Twelve spin-polarized electrons on Haldane's sphere at 2l = 21 with Coulomb repulsion

N = 12 spin-polarized electrons share the 22 orbitals of one Landau level on a sphere, a finite shell with l = 21/2. That is the value 2l = 2 N − 3 of the Moore–Read ν = 1/2 state. With n_m the number of pairs of angular momentum 2l − m (m odd), and Haldane's pseudopotentials V_m as coefficients,
H = 0.4681 n₁ + 0.2998 n₃ + 0.2422 n₅ + 0.2117 n₇ + 0.1929 n₉ + 0.1802 n₁₁ + 0.1715 n₁₃ + 0.1654 n₁₅ + 0.1613 n₁₇ + 0.1589 n₁₉ + 0.1579 n₂₁.
These are the rounded values for 1/r (in units of e²/εℓ) in the n = 0 Landau level, with r the chord in magnetic lengths ℓ and radius √(21/2). There is no neutralizing background. Bound the ground-state energy E.

Bounds are rounded outwards (lower ones down, upper ones up), and the certificate's constant down. Gaps come from the printed numbers.

The 11 numbers n_m ≥ 0 sum to 66. Spread evenly over the pair states they give 17.284, the mean energy of all 646,646 states. The occupations 1000111111000000111110 of the L_z orbitals give E ≤ 16.595. An unrestricted determinant (0.2 s) gives E ≤ 16.491. The best vector in 16,660 occupation states (2 s) gives E ≤ 16.236. Gaps to the best upper bound are given as shares of the 1.048 gained below that mean.

Minimizing ⟨H⟩ over mean n_m, under conditions that every state obeys, bounds E from below. The rank-k density multipole has the square G_k = 12 + 2 Σ R_k(m) n_m ≥ 0, where the 6j symbol in R_k(m) = 22(−1)^m{21/2 21/2 21−m; 21/2 21/2 k} makes it a polynomial in x = (21 − m)(22 − m)/241.5 − 1: R₁ = x, R₂ = (483 x² + 2 x − 161)/320. The ten holes form h_m = n_m − (1/11) w_m ≥ 0 pairs in a channel of w_m states, so n₁ ≥ 41/11, n₃ ≥ 37/11, n₅ ≥ 3 and so on.
With G₁ alone, the minimum 14.282 has n₅ = 315/31 and n₇ ≈ 55.84, where R₁ ≈ 0.126, −0.130 and G₁ = 0. Dually, with rounded multipliers, every V_m ≥ 0.2271 + 0.1188 R₁, and Σ R_k n_m ≥ −6, so E ≥ 66·0.2271 − 6·0.1188 ≥ 14.275.
With G₁ and G₂ alone, the minimum 15.303 has n₃ = 207/19, n₅ ≈ 39.57 and n₂₁ ≈ 15.53, where R₂ ≈ −0.239, −0.478, 1.000 and G₁ = G₂ = 0. Dually, again with rounded multipliers, every V_m ≥ 0.2508 + 0.1509 R₁ + 0.0580 R₂, so E ≥ 66·0.2508 − 6·0.2089 ≥ 15.299.
With G₁, …, G₃ alone, the minimum 15.726 has n₃ ≈ 31.26, n₅ ≈ 4.00, n₁₁ ≈ 13.12 and n₁₃ ≈ 17.63, where R₃ ≈ −0.454, −0.198, 0.420, 0.197 and G₁ = G₂ = G₃ = 0.
With G₁, …, G₄ alone, the minimum 15.901 has n₁ ≈ 1.91, n₃ ≈ 28.48, n₉ ≈ 13.99, n₁₁ ≈ 16.07 and n₂₁ ≈ 5.56, where R₄ ≈ −0.362, −0.180, −0.010, −0.349, 1.000 and G₁ = G₂ = G₃ = G₄ = 0.
Each row gives the bound, and the multipole that its minimum violates most, both from unrounded n_m.
conditions | E ≥ | gap | worst multipole | time
G_k, k ≤ 1 | 14.282 | 186% | G₂ = −51 | <1 ms
G_k, k ≤ 2 | 15.303 | 89% | G₁₃ = −45 | <1 ms
G_k, k ≤ 3 | 15.726 | 49% | G₄ = −21 | <1 ms
G_k, k ≤ 4 | 15.901 | 32% | G₁₁ = −18 | 1 ms
G_k, k ≤ 5 | 15.901 | 32% | G₁₁ = −18 | 2 ms
G_k, k ≤ 6 | 15.901 | 32% | G₁₁ = −18 | 2 ms
G_k, k ≤ 8 | 15.901 | 32% | G₁₁ = −18 | 2 ms
G_k, k ≤ 10 | 15.930 | 29% | G₁₁ = −11 | 4 ms
G_k, k ≤ 12 | 15.980 | 24% | all ≥ 0 | 5 ms
all G_k, holes | 16.004 | 22% | all ≥ 0 | 10 ms
Onsager's choice, subtracting the potential's own multipole expansion, gives 14.476 (gap 168%).

A rounded certificate for the full linear program subtracts
0.0844 G₁ + 0.043 G₂ + 0.0161 G₃ + 0.0033 G₄ + 0.0003 G₁₀ + 0.0001 G₁₁ + 0.0002 G₁₉ + 0.0542 h₁ + 0.0007 h₇
from H, leaving the constant −1.56494 and pair energies ≥ 0.26617. So E ≥ 66·0.26617 − 1.56494 ≥ 16.002. The best trial state's excess of 0.234 over that sits, by unrounded values, in h₁ (54%), G₃ (19%), G₂ (16%) and G₄ (8%), with the other 3% in smaller terms. The unrounded certificate, which isn't printed, proves the stronger 16.004.

For cubic O, O†O + OO† has no three-body part, so it constrains the n_m too. Its positivity for O = a†a†a† (T1: 27 blocks up to 4×4, 60 ms) gives 16.105 (gap 13%). Adding O = a†a†a (T2: 31 blocks up to 11×11, 0.1 s) gives 16.196 (gap 3.8%). In all, 16.196 ≤ E ≤ 16.236, with the lower bound from the run with T2, whose own certificate isn't printed.

The mean n_m for m ≤ 19 at each optimum, and the structure factor from all the unrounded n_m (uncertified):
m | x | spread evenly | linear program | + T1, T2 | best trial
1 | 0.74 | 11.71 | 3.73 | 5.70 | 6.05
3 | 0.42 | 10.57 | 20.27 | 16.24 | 15.87
5 | 0.13 | 9.43 | 10.33 | 10.10 | 9.39
7 | −0.13 | 8.29 | 2.64 | 6.34 | 6.75
9 | −0.35 | 7.14 | 4.63 | 6.53 | 7.40
11 | −0.54 | 6.00 | 11.37 | 6.97 | 7.16
13 | −0.70 | 4.86 | 7.54 | 6.10 | 5.48
15 | −0.83 | 3.71 | 2.03 | 4.30 | 3.72
17 | −0.92 | 2.57 | 0.82 | 2.44 | 2.44
19 | −0.98 | 1.43 | 1.94 | 1.08 | 1.44
G_k/12 for k = 1, …, 12, linear program: 0, 0, 0, 0, 1.76, 2.27, 0.25, 0.84, 0.32, 0, 0, 0.17.
+ T1, T2: 0.00, 0.06, 0.18, 0.37, 1.44, 1.23, 0.83, 0.56, 0.37, 0.26, 0.22, 0.26.
Best trial: 0.00, 0.07, 0.23, 0.46, 1.18, 1.33, 0.81, 0.54, 0.36, 0.26, 0.24, 0.30.

Adding ⟨H⟩ ≤ 16.237 (just above the upper bound) and extremizing each quantity proves that every ground state has 5.66 ≤ ⟨n₁⟩ ≤ 6.36, 14.39 ≤ ⟨n₃⟩ ≤ 17.25, 8.71 ≤ ⟨G₆⟩ ≤ 22.51 and G₁ ≤ 0.417. As L(L + 1) = 120.75 G₁, its angular momentum is L ≤ 6, out of a possible 60.